Anticommuting sets for the XY model in a field on a tree of five sites

Each site has a spin ½ with Pauli matrices X, Y, Z, and a string is a product of these. Enclose the lowest eigenvalue E₀ of
  (a) H = 2X₁X₂ − X₂X₃ + 2X₂X₄ − X₄X₅ + Y₁Y₂ − Y₂Y₃ − Y₂Y₄ + Y₄Y₅ − Z₁ − 2Z₂ − Z₃ − 2Z₄ − 5Z₅
  (b) H = 2X₁X₂ + 2X₂X₃ + 2X₂X₄ + 2X₄X₅ + 4Y₁Y₂ + 4Y₂Y₃ + 4Y₂Y₄ + 4Y₄Y₅ − 3Z₁ − 3Z₂ − 3Z₃ − 3Z₄ − 3Z₅

Bounds are rounded outwards (lower ones down, upper ones up). Percentages come from the rounded numbers as printed.

(a) Giving each term its own lowest eigenvalue, E₀ ≥ −21. These terms anticommute:
  X₁X₂ with Y₂Y₃, Y₂Y₄, Z₁, Z₂
  X₂X₃ with Y₁Y₂, Y₂Y₄, Z₂, Z₃
  X₂X₄ with Y₁Y₂, Y₂Y₃, Y₄Y₅, Z₂, Z₄
  X₄X₅ with Y₂Y₄, Z₄, Z₅
  Y₁Y₂ with Z₁, Z₂
  Y₂Y₃ with Z₂, Z₃
  Y₂Y₄ with Z₂, Z₄
  Y₄Y₅ with Z₄, Z₅
A sum Σ aP of mutually anticommuting strings squares to Σ a², so it is at least −√(Σ a²). Splitting the terms into such groups,
  2X₁X₂ − 2Z₂ − Y₂Y₄ ≥ −√(4 + 4 + 1) = −3
  Y₁Y₂ − X₂X₃ ≥ −√(1 + 1) = −√2
  −Z₃ − Y₂Y₃ ≥ −√(1 + 1) = −√2
  2X₂X₄ − 2Z₄ + Y₄Y₅ ≥ −√(4 + 4 + 1) = −3
  −X₄X₅ − 5Z₅ ≥ −√(1 + 25) = −√26
  −Z₁ ≥ −1
and E₀ ≥ −7 − 2√2 − √26 ≥ −14.9275.

Putting a = ⟨P⟩ gives Σ⟨P⟩² ≤ 1 on any such set. These inequalities can be added with weights, even where the sets overlap. The weighted sets
  3 × {X₁X₂, Z₁}
  1 × {X₂X₃, Y₁Y₂, Z₂}
  3 × {X₂X₃, Z₃}
  3 × {X₁X₂, Y₂Y₃, Z₂}
  3 × {X₂X₄, Y₁Y₂, Z₂}
  1 × {X₂X₄, Y₂Y₃, Z₂}
  2 × {X₁X₂, Y₂Y₄, Z₂}
  2 × {X₄X₅, Y₂Y₄, Z₄}
  7 × {X₄X₅, Z₅}
  4 × {X₂X₄, Y₄Y₅, Z₄}
  5 × {Y₄Y₅, Z₅}
add up to 8⟨X₁X₂⟩² + 4⟨X₂X₃⟩² + 8⟨X₂X₄⟩² + 9⟨X₄X₅⟩² + 4⟨Y₁Y₂⟩² + 4⟨Y₂Y₃⟩² + 4⟨Y₂Y₄⟩² + 9⟨Y₄Y₅⟩² + 3⟨Z₁⟩² + 10⟨Z₂⟩² + 3⟨Z₃⟩² + 6⟨Z₄⟩² + 12⟨Z₅⟩² ≤ 34. By Cauchy–Schwarz, with each squared coupling divided by its coefficient in that sum,
  ⟨H⟩² ≤ 34·(4/8 + 1/4 + 4/8 + 1/9 + 1/4 + 1/4 + 1/4 + 1/9 + 1/3 + 4/10 + 1/3 + 4/6 + 25/12) = 18479/90,
so E₀ ≥ −14.3291.

For an upper bound, start from the state with Z₁ = Z₂ = Z₃ = Z₄ = Z₅ = 1. With c = cos θ and s = sin θ, U = exp(iθG/2) has U†PU = cP + i·sPG if P anticommutes with G. Apply U in turn for
  G = X₂Y₄, c₁ = 4/5, s₁ = 3/5
  G = Y₁X₂, c₂ = 12/13, s₂ = 5/13
  G = X₄Y₅, c₃ = 24/25, s₃ = −7/25
Only products of the fixed strings have nonzero means in the starting state, so ⟨X₁X₂⟩ = −s₂ = −5/13, ⟨X₂X₃⟩ = ⟨Y₂Y₃⟩ = 0, ⟨X₂X₄⟩ = −s₁ = −3/5, ⟨X₄X₅⟩ = −s₃ = 7/25, ⟨Y₁Y₂⟩ = c₁s₂ = 4/13, ⟨Y₂Y₄⟩ = s₁c₂c₃ = 864/1625, ⟨Y₄Y₅⟩ = c₁s₃ = −28/125, ⟨Z₁⟩ = c₂ = 12/13, ⟨Z₂⟩ = c₁c₂ = 48/65, ⟨Z₃⟩ = 1, ⟨Z₄⟩ = c₁c₃ = 96/125, ⟨Z₅⟩ = c₃ = 24/25. This gives ⟨H⟩ = 2·(−5/13) + 2·(−3/5) − 7/25 + 4/13 − 864/1625 − 28/125 − 12/13 − 2·(48/65) − 1 − 2·(96/125) − 5·(24/25) ≤ −12.4332.

Hence −14.3291 ≤ E₀ ≤ −12.4332, a gap of 15% of the trial energy's depth below the spectrum's mean (at 0). Numerically (uncertified) E₀ ≈ −12.7118, so the lower bound has 85% of the slack. In the numerical ground state the sets have Σ⟨P⟩² ≈ 0.69, 0.88, 0.69, 0.94, 0.74, 0.53, 0.81, 0.77, 1.00, 0.98, 0.99. Equality in the bound would need, among other things, ⟨Z₁⟩ ≈ 0.79, ⟨Z₂⟩ ≈ 0.47 and ⟨Y₂Y₄⟩ ≈ 0.59, where that state has 0.08, 0.29 and 0.22.

(b) Term by term, E₀ ≥ −39. Grouping the terms,
  −3Z₁ + 2X₁X₂ ≥ −√(9 + 4) = −√13
  −3Z₂ + 4Y₁Y₂ + 2X₂X₃ ≥ −√(9 + 16 + 4) = −√29
  −3Z₃ + 4Y₂Y₃ ≥ −√(9 + 16) = −5
  −3Z₄ + 4Y₂Y₄ + 2X₄X₅ ≥ −√(9 + 16 + 4) = −√29
  −3Z₅ + 4Y₄Y₅ ≥ −√(9 + 16) = −5
  2X₂X₄ ≥ −2
and E₀ ≥ −12 − √13 − 2√29 ≥ −26.3759.

The weighted sets
  5 × {Y₁Y₂, Z₁}
  3 × {X₂X₃, Y₁Y₂, Z₂}
  2 × {X₁X₂, Y₂Y₃, Z₂}
  5 × {Y₂Y₃, Z₃}
  1 × {X₂X₄, Y₂Y₃, Z₂}
  2 × {X₁X₂, Y₂Y₄, Z₂}
  1 × {X₂X₃, Y₂Y₄, Z₂}
  4 × {X₄X₅, Y₂Y₄, Z₄}
  3 × {X₂X₄, Y₄Y₅, Z₄}
  5 × {Y₄Y₅, Z₅}
add up to 4⟨X₁X₂⟩² + 4⟨X₂X₃⟩² + 4⟨X₂X₄⟩² + 4⟨X₄X₅⟩² + 8⟨Y₁Y₂⟩² + 8⟨Y₂Y₃⟩² + 7⟨Y₂Y₄⟩² + 8⟨Y₄Y₅⟩² + 5⟨Z₁⟩² + 9⟨Z₂⟩² + 5⟨Z₃⟩² + 7⟨Z₄⟩² + 5⟨Z₅⟩² ≤ 31. By Cauchy–Schwarz,
  ⟨H⟩² ≤ 31·(4/4 + 4/4 + 4/4 + 4/4 + 16/8 + 16/8 + 16/7 + 16/8 + 9/5 + 9/9 + 9/5 + 9/7 + 9/5) = 21669/35,
so E₀ ≥ −24.8821.

For an upper bound, take these blocks side by side (unnormalized, with Z = 1 on ↑):
  −6i|↑↑↑⟩ − 4|↑↑↓⟩ + 6|↑↓↑⟩ − 2i|↑↓↓⟩ − 4|↓↑↑⟩ + 2i|↓↑↓⟩ − 2i|↓↓↑⟩ − |↓↓↓⟩ on sites 1, 2 and 3, with ⟨Z₁⟩ = ⟨Z₃⟩ = 67/117, ⟨X₂⟩ = 0, ⟨Y₂⟩ = 12/13, ⟨Z₂⟩ = 3/13, ⟨X₁X₂⟩ = ⟨X₂X₃⟩ = −8/39, ⟨Y₁Y₂⟩ = ⟨Y₂Y₃⟩ = −88/117
  4|↑↑⟩ + 2i|↑↓⟩ − 3i|↓↑⟩ + |↓↓⟩ on sites 4 and 5, with ⟨X₄⟩ = 0, ⟨Y₄⟩ = −14/15, ⟨Z₄⟩ = 1/3, ⟨Z₅⟩ = 2/3, ⟨X₄X₅⟩ = −2/15, ⟨Y₄Y₅⟩ = −2/3
A term's mean is the product of its parts' means in the blocks. This gives ⟨H⟩ = 2·(−8/39) + 2·(−8/39) + 2·(−2/15) + 4·(−88/117) + 4·(−88/117) + 4·(12/13)·(−14/15) + 4·(−2/3) − 3·(67/117) − 3·(3/13) − 3·(67/117) − 3·(1/3) − 3·(2/3) ≤ −20.3452.

Hence −24.8821 ≤ E₀ ≤ −20.3452, a gap of 22% of the trial energy's depth below the spectrum's mean (at 0). Numerically E₀ ≈ −21.0639, so the lower bound has 84% of the slack. In the ground state the sets have Σ⟨P⟩² ≈ 0.92, 0.56, 0.56, 0.92, 0.65, 0.80, 0.80, 0.90, 0.67, 0.89. Equality in the bound would need, among other things, ⟨X₄X₅⟩ ≈ −0.62, ⟨Z₂⟩ ≈ 0.42 and ⟨X₁X₂⟩ ≈ −0.62, where that state has −0.08, 0.15 and −0.25.